Glauber dynamics of the Ising ferromagnet on the square bilayer

Every site of the square bilayer (each site has 4 in-plane bonds and 1 interlayer bond) has a spin + or −. A configuration's weight has a factor 5/3 per bond with equal spins. At rate 1 each site is redrawn given the rest. Bound the generator's least nonzero decay rate Δ, for all large periodic systems whose sides are multiples of 6 cells.

All bounds and ranges are rounded outwards (lower limits down, upper ones up).

Dobrushin's bound. A one-site difference between two coupled copies heals at rate 1. It spreads to a neighbour no faster than its influence, the total variation by which it changes that neighbour's law. So Δ ≥ 1 − Σ influence. Throughout, outside neighbours are treated as independent, even if shared or adjacent, which only adds cases. A site's law, as one neighbour (the partner) changes, with one row for each value of its odds:
other neighbours | odds +:− without the partner | P(+) if the partner is +, − | influence (decimals rounded up)
in-plane bond:
in-plane +++, interlayer + | 625:81 | 3125/3368, 125/152 | 0.1055
in-plane +++, interlayer − | 25:9 | 125/152, 5/8 | 15/76
in-plane ++−, interlayer − | 1:1 | 5/8, 3/8 | 1/4
in-plane +−−, interlayer − | 9:25 | 3/8, 27/152 | 15/76
in-plane −−−, interlayer − | 81:625 | 27/152, 243/3368 | 0.1055
interlayer bond:
in-plane ++++ | 625:81 | 3125/3368, 125/152 | 0.1055
in-plane +++− | 25:9 | 125/152, 5/8 | 15/76
in-plane ++−− | 1:1 | 5/8, 3/8 | 1/4
in-plane +−−− | 9:25 | 3/8, 27/152 | 15/76
in-plane −−−− | 81:625 | 27/152, 243/3368 | 0.1055
Here 1 − (4·1/4 + 1·1/4) is −1/4, so it fails.

Pairs. Minus the generator is a sum H of projectors hₓ = 1 − (conditional average over site x), which commute unless adjacent, so H² ≥ H + Σ{h,h′} over bonds. Also {h,h′} ≥ −c(h + h′), with c the two sites' maximal correlation given the rest. The largest distinct values:
bond | their odds without each other | joint weights | c²
in-plane | 1:1, 1:1 | [[5,3], [3,5]] | 16²/(8·8·8·8) = 1/16
interlayer | 1:1, 1:1 | [[5,3], [3,5]] | 16²/(8·8·8·8) = 1/16
So the largest c on each bond equals the largest influence, and this gains nothing on Dobrushin.

Clusters. A semidefinite program shares the products in H² among the bonds and the connected sets of k sites, so that each set's Σb{h,h′} + Σah is ≥ 0 for every boundary. Then Δ ≥ 1 − Σa, summed over the sets that contain a site.
k | shapes | boundary cases | Δ ≥ (each a constant) | Δ ≥ (each a depends on the neighbours) | unknowns in the latter | seconds
2 | 2 | 30 | fails (≈ −0.25) | fails (≈ −0.11) | 20 | 0.03
3 | 2 | 190 | fails (≈ −0.18) | fails (≈ −0.075) | 83 | 0.2
4 | 7 | 1311 | fails (≈ −0.13) | fails (≈ −0.058) | 237 | 14

Upper bound. Δ ≤ ⟨H²⟩/⟨H⟩ for any test function. Take Σεₓuₓ, with u = 1, −1 on +, − and ε of one sign. With dₓ = hₓuₓ, the ratio is 1 + 2Σ_bonds Re(ε*ε′)⟨dd′⟩/Σ_sites |ε|²⟨d²⟩. Each average lies between its extremes over all boundary conditions of a surrounding patch:
patch | ⟨d²⟩ | ⟨dd′⟩ in-plane | ⟨dd′⟩ interlayer | Δ ≤
10 sites (0.02 s) | 0.434 to 0.836 | −0.189 to −0.061 | −0.187 to −0.062 | 0.634
14 sites (0.04 s) | 0.47 to 0.774 | −0.175 to −0.067 | −0.171 to −0.069 | 0.565
20 sites (0.8 s) | 0.499 to 0.753 | −0.153 to −0.077 | −0.154 to −0.079 | 0.487
Per cell, the last is 1 + (−8·0.077 − 2·0.079)/(2·0.753). So Δ ≤ 0.487, and none of these lower bounds is positive.